A two-electron quantum dot, between two solvable couplings

Two electrons in ℝ² have H = ½(p₁² + p₂² + r₁² + r₂²) + V in oscillator units, with V = 20/r at distance r. In effective atomic units that is ω = 1/400. E is the lowest level with relative angular momentum 5 (a triplet) and an unexcited centre of mass.

Bounds are rounded outwards (lower ones down, upper ones up), and λ's fraction of the way between the solvable couplings is rounded down. Relative errors come from the printed numbers.

Write the state as f(r) times the free r⁵ exp(−r²/4). On f, H = 7 + K + V, and means ⟨…⟩ have the weight r¹¹ exp(−r²/2). Here Krᵏ = k rᵏ − k(k + 10) rᵏ⁻². With V = λ/r and ε = E − 7, f = Σcₖrᵏ needs k(k + 10)cₖ = λcₖ₋₁ + (k − 2 − ε)cₖ₋₂, with c₀ = 1.

To end at degree 5 the series needs ε = 5, and then c₁ = (1/11)λ, c₂ = −5/24 + (1/264)λ², c₃ = −(151/10296)λ + (1/10296)λ³, c₄ = 5/448 − (67/144144)λ² + (1/576576)λ⁴, c₅ = (23347/43243200)λ − (19/2162160)λ³ + (1/43243200)λ⁵ and c₆ = −5/43008 + (43447/4151347200)λ² − (1/9123840)λ⁴ + (1/4151347200)λ⁶. The largest zero of c₆, λ ≈ 18.06746, gives the nodeless ground state f ≈ 1 + 1.642r + 1.028r² + 0.3079r³ + 0.04424r⁴ + 0.002449r⁵.

To end at degree 6 the series needs ε = 6, and then c₁ = (1/11)λ, c₂ = −1/4 + (1/264)λ², c₃ = −(31/1716)λ + (1/10296)λ³, c₄ = 1/56 − (19/32032)λ² + (1/576576)λ⁴, c₅ = (577/600600)λ − (17/1441440)λ³ + (1/43243200)λ⁵, c₆ = −1/2688 + (2579/115315200)λ² − (1/6289920)λ⁴ + (1/4151347200)λ⁶ and c₇ = −(4269/381180800)λ + (101/351859200)λ³ − (1/653452800)λ⁵ + (1/494010316800)λ⁷. The largest zero of c₇, λ ≈ 22.12008, gives likewise f ≈ 1 + 2.011r + 1.603r² + 0.6516r³ + 0.1429r⁴ + 0.01607r⁵ + 0.0007265r⁶.

ε(λ) is concave, being a minimum of linear functions, and λ = 20 lies at least 0.47686 of the way from 18.06746 to 22.12008, so ε ≥ 5 + 0.47686 ≥ 5.4768. The two exact states, used as trial states, give the tangents 5 + 1.93254 × 0.251201 ≤ 5.4855 and 6 − 2.12008 × 0.242483 ≤ 5.4860, whose slopes are their means of 1/r. The chord can be rescaled. Give the first problem 0.53 of the relative kinetic energy and 0.492 of the trap, and the second the rest. They use 18.06746(0.53³ × 0.492)^¼ + 22.12008(0.47³ × 0.508)^¼ ≈ 19.9998 of λ, so ε ≥ 11√(0.53 × 0.492) + 12√(0.47 × 0.508) − 6 ≥ 5.48068.

At λ = 20 itself, take ε = 5.476, the best from a scan, and stop at degree 6, working with exact coefficients and rounding only for display:
f ≈ 1 + (20/11)r + 1.2870r² + 0.45132r³ + 0.081301r⁴ + 0.0067807r⁵ + 0.00016264r⁶
(K + V − 5.476)f ≈ 2.513×10⁻⁵r⁵ + 8.522×10⁻⁵r⁶.
Both are positive, so Barta gives ε ≥ 5.476.
With 5.524 and degree 5:
f ≈ 1 + (20/11)r + 1.2850r² + 0.44806r³ + 0.079158r⁴ + 0.0060302r⁵
(K + V − 5.524)f ≈ −3.231×10⁻⁵r⁴ − 0.003160r⁵.
Their signs differ everywhere, so the mean energy is lower and ε ≤ 5.524.

⟨Krᵏ⟩ = 0 and ⟨r⟩ = μ = (693/256)√(π/2) ≈ 3.392761 give ⟨r²⟩ = 12, ⟨r³⟩ = 13μ, ⟨r⁴⟩ = 168, ⟨r⁵⟩ = 195μ, ⟨r⁶⟩ = 2688, ⟨r⁷⟩ = 3315μ and ⟨r⁸⟩ = 48384, and so on. So Barta's unrounded f has ⟨f²⟩ ≈ 5073.8, mean 5.476 + 0.005274622 and variance 6.560×10⁻⁶. The series ends at degree 7 with one change of sign at λ ≈ 18.62, where the second level is therefore at least 7, and it rises with λ, so Temple subtracts 6.560×10⁻⁶/(7 − 5.481274622).

Against the estimate ε ≈ 5.48127110 from 14 powers:
method | ε | relative error
chord | ≥ 5.4768 | 0.082%
rescaled chord | ≥ 5.48068 | 0.011%
series of degree 6 | ≥ 5.476 | 0.096%
Temple | ≥ 5.48127030 | 1.5×10⁻⁵%
better tangent | ≤ 5.4855 | 0.077%
series of degree 5 | ≤ 5.524 | 0.78%
mean of Barta's f | ≤ 5.4812747 | 6.6×10⁻⁵%
Hence 12.48127030 ≤ E ≤ 12.4812747.